Partition function of an Ising spin glass on the complete bipartite graph K(4,5)

Spins σ = ±1 on sites a to i have H = −ΣJσσ′ over 20 bonds.
J = 1: ae, ag, ah, be, bg, cg, ch, ci, de
J = −1: ai, bh, df, dh, di
J = 2: bi, ce, cf, dg
J = −2: af, bf
Bound ln Z at kT = 3.

Bounds are rounded outwards (lower ones down, upper ones up), and the gaps between them come from the printed numbers.

As a trial state, keep only the tree af, ag, bf, bi, ce, ch, de, dg. Correlations multiply along it, with t₁ = tanh(1/3) = 0.3215 and t₂ = tanh(2/3) = 0.5828, so the other bonds' J⟨σσ⟩ are: ae via gd, t₁²t₂; ah via gdec, t₁³t₂²; ai via fb, −t₂³; be via fagd, t₁²t₂³; bg via fa, t₁t₂²; bh via fagdec, −t₁³t₂⁴; cf via edga, −2t₁²t₂³; cg via ed, t₁t₂²; ci via edgafb, t₁²t₂⁵; df via ga, t₁t₂²; dh via ec, −t₁²t₂; di via gafb, −t₁t₂⁴. Gibbs–Bogoliubov adds (3t₁t₂² − t₂³ + t₁³t₂² − t₁²t₂³ − t₁t₂⁴ − t₁³t₂⁴ + t₁²t₂⁵)/T to 9 ln 2 + 5 ln cosh(2/3) + 3 ln cosh(1/3), so ln Z ≥ 7.468. Retuning the tree's correlations gives 7.531, with ag moving most, to 0.59.

If a random tree contains each bond with probability ρ, then H is the mean of tree models with couplings J/ρ, and convexity bounds ln Z from above. With the three trees
ae, ai, bi, ce, cf, cg, ch, de
af, ah, be, bf, ci, dg, dh, di
ag, bf, bg, bh, bi, ce, cf, df
equally likely, ln Z ≤ 9 ln 2 + (22/3) ln cosh(1) + (2/3) ln cosh(2) ≤ 10.303. Weighting all spanning trees by Π|J| makes ρ = |J| times the effective resistance: it runs from about 0.31 on df to about 0.56 on dg. The unrounded values give 10.265.

Any n sites can hold Σρ ≤ n − 1, and within that limit the best ρ evens out |J|/ρ. The densest part is the whole graph, with Σ|J| = 26 for eight tree bonds. So ln Z ≤ 9 ln 2 + 8 ln cosh(13/12) ≤ 10.228, whatever the signs.

Splitting Z by the relative signs of some spins merges them into one, which feels the sum of their fields. Each line bounds one branch's ln Z with its own best ρ, after any constant ΣJσσ′/T among the merged spins.
a = c: field 3e + 2g + 2h; 8 ln 2 + ln cosh(1) + 6 ln cosh(17/18) ≤ 8.332
a = −c: field −e − 4f − 2i; 8 ln 2 + ln cosh(4/3) + 2 ln cosh(1) + 3 ln cosh(8/9) + ln cosh(2/3) ≤ 8.384
a = c = b: field 4e − 2f + 3g + h + 2i; 7 ln 2 + ln cosh(4/3) + 4 ln cosh(1) + ln cosh(2/3) ≤ 7.502
a = c = −b: field 2e + 2f + g + 3h − 2i; 7 ln 2 + ln cosh(1) + 5 ln cosh(13/15) ≤ 6.967
a = −c = b: field −6f + g − h; 7 ln 2 + ln cosh(2) + 3 ln cosh(2/3) + 2 ln cosh(1/3) ≤ 6.909
a = −c = −b: field −2e − 2f − g + h − 4i; 7 ln 2 + ln cosh(4/3) + 4 ln cosh(5/6) + ln cosh(2/3) ≤ 7.020
a = c = b = d: field 5e − 3f + 5g + i; 6 ln 2 + 2 ln cosh(5/3) + ln cosh(1) + ln cosh(1/3) ≤ 6.665
a = c = b = −d: field 3e − f + g + 2h + 3i; 6 ln 2 + 2 ln cosh(1) + ln cosh(2/3) + 2 ln cosh(1/3) ≤ 5.344
a = c = −b = d: field 3e + f + 3g + 2h − 3i; 6 ln 2 + 3 ln cosh(1) + ln cosh(2/3) + ln cosh(1/3) ≤ 5.723
a = c = −b = −d: field e + 3f − g + 4h − i; 6 ln 2 + ln cosh(4/3) + ln cosh(1) + 3 ln cosh(1/3) ≤ 5.464
a = −c = b = d: field e − 7f + 3g − 2h − i; 6 ln 2 + ln cosh(7/3) + ln cosh(1) + ln cosh(2/3) + 2 ln cosh(1/3) ≤ 6.559
a = −c = b = −d: field −e − 5f − g + i; 6 ln 2 + ln cosh(5/3) + 3 ln cosh(1/3) ≤ 5.332
a = −c = −b = d: field −e − 3f + g − 5i; 6 ln 2 + ln cosh(5/3) + ln cosh(1) + 2 ln cosh(1/3) ≤ 5.711
a = −c = −b = −d: field −3e − f − 3g + 2h − 3i; 6 ln 2 + 3 ln cosh(1) + ln cosh(2/3) + ln cosh(1/3) ≤ 5.723
The table sums Z over the branches, giving each its own retuned tree for the lower bound. The spins are picked greedily for the upper bound, in an untimed search. Gaps are relative to ln Z − 9 ln 2, which by enumeration is 1.786.
spins merged | ln Z ≥ | ln Z ≤ | gap | time
ac | 7.785 | 9.052 | 71% | 0.06 s
acb | 7.929 | 8.516 | 33% | 0.1 s
acbd | 8.024 | 8.025 | 0.056% | 0.02 s

Of 60 rings of 4 bonds, 32 are frustrated. Enumeration gives the levels −14 (×6), −12 (×12), −10 (×16), −8 (×36), … and ln Z = 8.024. Bethe's choice ρ = 1 gives 8.247, which the bounds already show to be too high. At other temperatures, without branching, ln Z is bounded as follows.
T | tree ≥ | exact | reweighted ≤
12 | 6.32 | 6.37 | 6.53
6 | 6.57 | 6.74 | 7.36
3/2 | 11.32 | 11.76 | 18.14
3/4 | 20.22 | 20.60 | 35.37